Testing a trial state with one node for a well between two plateaus

(a) A particle on the line has H = −d²/dx² + V with V = 4 tanh⁴x + (1/2) tanh²x − tanh x (ħ²/2m = 1). E₀ < E₁ < … are its levels. Put t = tanh x ∈ (−1, 1), so that t′ = 1 − t² and V = 4t⁴ + t²/2 − t, which tends to 11/2 on the left and 7/2 on the right. The state ψ = (t − 1/4)φ with φ = e^(x/2) sech²x has as many nodes as the eigenfunction of E₁, and mean energy C. Prove or refute the claim E₁ ≤ C.
(b) A particle on the line has H = −d²/dx² + V with V = 4 tanh⁴x + tanh²x − tanh x (ħ²/2m = 1). Put t = tanh x ∈ (−1, 1), so that t′ = 1 − t² and V = 4t⁴ + t² − t, which tends to 6 on the left and 4 on the right. The state ψ = (t − 1/5)φ with φ = sech²x has as many nodes as the eigenfunction of E₁, and mean energy C. The rest is as in (a).
(c) A particle on the line has H = −d²/dx² + V with V = 4 tanh⁴x + 2 tanh²x − tanh x (ħ²/2m = 1). Put t = tanh x ∈ (−1, 1), so that t′ = 1 − t² and V = 4t⁴ + 2t² − t, which tends to 7 on the left and 5 on the right. The state ψ = (t − 1/5)φ with φ = e^(x/2) sech²x has as many nodes as the eigenfunction of E₁, and mean energy C. The rest is as in (a).

Bounds are rounded outwards (lower ones down, upper ones up), and C is rounded towards E₁. Gaps and percentages come from the rounded numbers as printed.

(a) The variational principle covers the trial state only if it is orthogonal to the exact lowest state. Here ψ′/φ = −3t² + t + 7/8. Averaging over the normalized φ², (n + 4)⟨tⁿ⁺¹⟩ = n⟨tⁿ⁻¹⟩ + ⟨tⁿ⟩, so ⟨t⟩ = 1/4, ⟨t²⟩ = 1/4, ⟨t³⟩ = 1/8, ⟨t⁴⟩ = 1/8, ⟨t⁵⟩ = 5/64 and ⟨t⁶⟩ = 5/64. Then
  norm = ⟨t² − t/2 + 1/16⟩ = 1/4 − 1/8 + 1/16 = 3/16
  kinetic = ⟨9t⁴ − 6t³ − 17t²/4 + 7t/4 + 49/64⟩ = 9/8 − 3/4 − 17/16 + 7/16 + 49/64 = 33/64
  potential = ⟨4t⁶ − 2t⁵ + 3t⁴/4 − 5t³/4 + 17t²/32 − t/16⟩ = 5/16 − 5/32 + 3/32 − 5/32 + 17/128 − 1/64 = 27/128
so C = (33/64 + 27/128)/(3/16) = 31/8 = 3.875.

The Rosen–Morse potential V₀ = 6t² − t has levels eₙ = 6 − (2 − n)² − (1/4)/(2 − n)² while 2 − n > √2/2, and a continuum from 5. Since
  V − V₀ + 121/64 = 4t⁴ − 11t²/2 + 121/64 = 4(t² − 11/16)² ≥ 0
min–max gives E₁ ≥ 19/4 − 121/64 = 183/64.

A second Ritz value is always an upper bound. Take φ = e^(x/2) sech x and the orthogonal χ = (t − 1/2)φ. Matrix elements are taken as (g, Hh) = ∫(g′h′ + Vgh). Averaging over the normalized φ², (n + 2)⟨tⁿ⁺¹⟩ = n⟨tⁿ⁻¹⟩ + ⟨tⁿ⟩, so ⟨t⟩ = 1/2, ⟨t²⟩ = 1/2, ⟨t³⟩ = 3/8, ⟨t⁴⟩ = 3/8, ⟨t⁵⟩ = 5/16 and ⟨t⁶⟩ = 5/16. Then
  (φ, Hφ) = ⟨4t⁴ + 3t²/2 − 2t + 1/4⟩ = 3/2 + 3/4 − 1 + 1/4 = 3/2
  (φ, Hχ) = ⟨4t⁵ − 2t⁴ + 5t³/2 − 13t²/4 + t/4 + 3/8⟩ = 5/4 − 3/4 + 15/16 − 13/8 + 1/8 + 3/8 = 5/16
  (χ, Hχ) = ⟨4t⁶ − 4t⁵ + 11t⁴/2 − 11t³/2 − 7t²/8 + 5t/4 + 9/16⟩ = 5/4 − 5/4 + 33/16 − 33/16 − 7/16 + 5/8 + 9/16 = 3/4
  ‖χ‖² = ⟨t² − t + 1/4⟩ = 1/2 − 1/2 + 1/4 = 1/4
The Ritz values solve (E − 3/2)(E − 3) = 25/64, so E₀ ≤ 9/4 − √((3/4)² + 25/64) = 9/4 − √61/8 < 1.274 and E₁ ≤ 9/4 + √((3/4)² + 25/64) = 9/4 + √61/8 < 3.227. That is less than C, so the claim is true here.

So 2.859 ≤ E₁ ≤ 3.227, a gap of 17% of the spacing E₁ − E₀ (2.13). Numerically (uncertified) E₁ ≈ 3.2101. On the same scale the lower bound misses it by 16%, and the upper by 0.79%.

(b) Here ψ′/φ = −3t² + 2t/5 + 1. Averaging over the normalized φ², (n + 4)⟨tⁿ⁺¹⟩ = n⟨tⁿ⁻¹⟩, so ⟨t⟩ = 0, ⟨t²⟩ = 1/5, ⟨t³⟩ = 0, ⟨t⁴⟩ = 3/35, ⟨t⁵⟩ = 0 and ⟨t⁶⟩ = 1/21. Then
  norm = ⟨t² − 2t/5 + 1/25⟩ = 1/5 + 1/25 = 6/25
  kinetic = ⟨9t⁴ − 12t³/5 − 146t²/25 + 4t/5 + 1⟩ = 27/35 − 146/125 + 1 = 528/875
  potential = ⟨4t⁶ − 8t⁵/5 + 29t⁴/25 − 7t³/5 + 11t²/25 − t/25⟩ = 4/21 + 87/875 + 11/125 = 992/2625
so C = (528/875 + 992/2625)/(6/25) = 184/45 > 4.088.

The Rosen–Morse potential V₀ = 6t² − t has levels eₙ = 6 − (2 − n)² − (1/4)/(2 − n)² while 2 − n > √2/2, and a continuum from 5. Since
  V − V₀ + 25/16 = 4t⁴ − 5t² + 25/16 = 4(t² − 5/8)² ≥ 0
min–max gives E₁ ≥ 19/4 − 25/16 = 51/16.

Take φ = e^(x/2) sech x and the orthogonal χ = (t − 1/2)φ. Averaging over the normalized φ², (n + 2)⟨tⁿ⁺¹⟩ = n⟨tⁿ⁻¹⟩ + ⟨tⁿ⟩, so ⟨t⟩ = 1/2, ⟨t²⟩ = 1/2, ⟨t³⟩ = 3/8, ⟨t⁴⟩ = 3/8, ⟨t⁵⟩ = 5/16 and ⟨t⁶⟩ = 5/16. Then
  (φ, Hφ) = ⟨4t⁴ + 2t² − 2t + 1/4⟩ = 3/2 + 1 − 1 + 1/4 = 7/4
  (φ, Hχ) = ⟨4t⁵ − 2t⁴ + 3t³ − 7t²/2 + t/4 + 3/8⟩ = 5/4 − 3/4 + 9/8 − 7/4 + 1/8 + 3/8 = 3/8
  (χ, Hχ) = ⟨4t⁶ − 4t⁵ + 6t⁴ − 6t³ − 3t²/4 + 5t/4 + 9/16⟩ = 5/4 − 5/4 + 9/4 − 9/4 − 3/8 + 5/8 + 9/16 = 13/16
  ‖χ‖² = ⟨t² − t + 1/4⟩ = 1/2 − 1/2 + 1/4 = 1/4
The Ritz values solve (E − 7/4)(E − 13/4) = 9/16, so E₀ ≤ 5/2 − √((3/4)² + 9/16) = 5/2 − 3√2/4 < 1.440 and E₁ ≤ 5/2 + √((3/4)² + 9/16) = 5/2 + 3√2/4 < 3.561. That is less than C, so the claim is true here.

So 3.187 ≤ E₁ ≤ 3.561, a gap of 16% of the spacing E₁ − E₀ (2.34). Numerically (uncertified) E₁ ≈ 3.5444. On the same scale the lower bound misses it by 15%, and the upper by 0.71%.

(c) Here ψ′/φ = −3t² + 9t/10 + 9/10. Averaging over the normalized φ², (n + 4)⟨tⁿ⁺¹⟩ = n⟨tⁿ⁻¹⟩ + ⟨tⁿ⟩, so ⟨t⟩ = 1/4, ⟨t²⟩ = 1/4, ⟨t³⟩ = 1/8, ⟨t⁴⟩ = 1/8, ⟨t⁵⟩ = 5/64 and ⟨t⁶⟩ = 5/64. Then
  norm = ⟨t² − 2t/5 + 1/25⟩ = 1/4 − 1/10 + 1/25 = 19/100
  kinetic = ⟨9t⁴ − 27t³/5 − 459t²/100 + 81t/50 + 81/100⟩ = 9/8 − 27/40 − 459/400 + 81/200 + 81/100 = 207/400
  potential = ⟨4t⁶ − 8t⁵/5 + 54t⁴/25 − 9t³/5 + 12t²/25 − t/25⟩ = 5/16 − 1/8 + 27/100 − 9/40 + 3/25 − 1/100 = 137/400
so C = (207/400 + 137/400)/(19/100) = 86/19 > 4.526.

The Rosen–Morse potential V₀ = 117t²/16 − 15t/16 has levels eₙ = 117/16 − (9/4 − n)² − (225/1024)/(9/4 − n)² while 9/4 − n > √30/8, and a continuum from 51/8. Since
  V − V₀ + 11/6 = 4t⁴ − 85t²/16 − t/16 + 11/6 = 4(t² − 2/3)² + (1/48)(t − 3/2)² + 5/576 ≥ 0
min–max gives E₁ ≥ 359/64 − 11/6 = 725/192.

Take φ = e^(x/3) sech x and the orthogonal χ = (t − 1/3)φ. Averaging over the normalized φ², (n + 2)⟨tⁿ⁺¹⟩ = n⟨tⁿ⁻¹⟩ + (2/3)⟨tⁿ⟩, so ⟨t⟩ = 1/3, ⟨t²⟩ = 11/27, ⟨t³⟩ = 19/81, ⟨t⁴⟩ = 67/243, ⟨t⁵⟩ = 409/2187 and ⟨t⁶⟩ = 1409/6561. Then
  (φ, Hφ) = ⟨4t⁴ + 3t² − 5t/3 + 1/9⟩ = 268/243 + 11/9 − 5/9 + 1/9 = 457/243
  (φ, Hχ) = ⟨4t⁵ − 4t⁴/3 + 4t³ − 3t² − t/3 + 8/27⟩ = 1636/2187 − 268/729 + 76/81 − 11/9 − 1/9 + 8/27 = 616/2187
  (χ, Hχ) = ⟨4t⁶ − 8t⁵/3 + 58t⁴/9 − 5t³ − 20t²/9 + 29t/27 + 64/81⟩ = 5636/6561 − 3272/6561 + 3886/2187 − 95/81 − 220/243 + 29/81 + 64/81 = 880/729
  ‖χ‖² = ⟨t² − 2t/3 + 1/9⟩ = 11/27 − 2/9 + 1/9 = 8/27
The Ritz values solve (E − 457/243)(E − 110/27) = 47432/177147, so E₀ ≤ 1447/486 − √((533/486)² + 47432/177147) < 1.765 and E₁ ≤ 1447/486 + √((533/486)² + 47432/177147) < 4.191. That is less than C, so the claim is true here.

So 3.776 ≤ E₁ ≤ 4.191, a gap of 15% of the spacing E₁ − E₀ (2.71). Numerically (uncertified) E₁ ≈ 4.1663. On the same scale the lower bound misses it by 14%, and the upper by 0.91%.